The size of the ground state of a potential that changes its power, from energies alone

In the continuum in three dimensions, H = −∇² + V(r) (ħ = 1, mass ½), with V(r) = 30r²/(1 + r). Without its wavefunction, bound the ground state's kinetic energy ⟨T⟩, ⟨r²⟩, ⟨1/r⟩, the density at the origin, and the polarizability α, defined by the second-order shift −½αF² under a potential Fz. Each gap is relative to the middle of its interval.

Bounds are rounded outwards (lower ones down, upper ones up), and the least transition energy Δ is rounded down. Gaps and other percentages come from the printed numbers.

Validated node counts give 12.499753 < E < 12.499754 for the ground state, and put the lowest p level above 19.831035. So every dipole transition costs at least Δ = 7.33128. The Thomas–Reiche–Kuhn sum Σ(Eₙ − E)|⟨n|z|0⟩|² = 1 then gives ⟨r²⟩ ≤ 3/Δ ≤ 0.40921 and ⟨T⟩ ≥ 3Δ/4 ≥ 5.4984 (Bertlmann–Martin).

For any f, the ground-state energy E(δ) of H + δf is concave in δ, with slope ⟨f⟩ at 0. So ⟨f⟩ lies between (E(δ) − E)/δ and (E − E(−δ))/δ, which need only lower bounds on E(±δ) and the upper bound on E. A numerical wavefunction was used to choose the size of δ, but any δ gives valid bounds.

For f = T, which changes the mass:
δ | E(δ) above | lower | E(−δ) above | upper | gap
0.1 | 13.0365 | 5.36 | 11.9307 | 5.70 | 6.1%
0.02 | 12.609522 | 5.488 | 12.388699 | 5.553 | 1.2%
0.004 | 12.521809 | 5.513 | 12.477646 | 5.527 | 0.25%

For f = r², H − δf is unbounded below, which gives no upper bound:
δ | E(δ) above | lower
2 | 13.2844 | 0.392
0.4 | 12.661807 | 0.4051
0.08 | 12.532387 | 0.40791

For f = 1/r:
δ | E(δ) above | lower | E(−δ) above | upper | gap
0.2 | 12.93503 | 2.176 | 12.05772 | 2.211 | 1.6%
0.04 | 12.587343 | 2.1897 | 12.411894 | 2.1965 | 0.31%
0.008 | 12.517293 | 2.1923 | 12.482203 | 2.1939 | 0.073%

For f = V′ = 30r(2 + r)/(1 + r)²:
δ | E(δ) above | lower | E(−δ) above | upper | gap
0.02 | 12.842552 | 17.139 | 12.156176 | 17.179 | 0.23%
0.004 | 12.568375 | 17.1552 | 12.431100 | 17.1635 | 0.048%
0.0008 | 12.513480 | 17.1575 | 12.486025 | 17.1613 | 0.022%

From ⟨T⟩ ≤ 5.527, Heisenberg's inequality gives ⟨r²⟩ ≥ 2.25/⟨T⟩ ≥ 0.40709, and its Coulomb version gives ⟨1/r⟩ ≤ √⟨T⟩ ≤ 2.3510. The first is exact for a Gaussian and the second for an exponential. At the uncertified true values, ⟨T⟩ ≈ 5.5203, ⟨r²⟩ ≈ 0.40863 and ⟨1/r⟩ ≈ 2.1931, these two inequalities miss by 0.26% and 7.1%, while the sum rule misses ⟨r²⟩ by 0.14% and ⟨T⟩ by 0.40%.

Altogether 0.40791 ≤ ⟨r²⟩ ≤ 0.40921. Since α = 2Σ|⟨n|z|0⟩|²/(Eₙ − E), Cauchy–Schwarz with the sum rule gives α ≥ ⟨r²⟩²/4.5 ≥ 0.03697 (Kirkwood), and replacing each denominator by Δ gives α ≤ 2⟨r²⟩/(3Δ) ≤ 0.03722. By Schwinger's identity, |ψ(0)|² = ⟨V′⟩/(4π) is between 1.36535 and 1.36566.

The same steps for other parameters, each with its own small δ:
- V = 0.5r²/(1 + r) has Δ = 0.60096 and 0.4507 ≤ ⟨T⟩ ≤ 0.4561, so 4.933 ≤ ⟨r²⟩ ≤ 4.993, which miss the uncertified 4.9732 by 0.81% and 0.40%. Concavity gives ⟨r²⟩ ≥ 4.965, so 5.47 ≤ α ≤ 5.54.
- V = 4r²/(1 + r) has Δ = 2.2011 and 1.650 ≤ ⟨T⟩ ≤ 1.665, so 1.351 ≤ ⟨r²⟩ ≤ 1.363, which miss the uncertified 1.3595 by 0.63% and 0.26%. Concavity gives ⟨r²⟩ ≥ 1.356, so 0.408 ≤ α ≤ 0.413.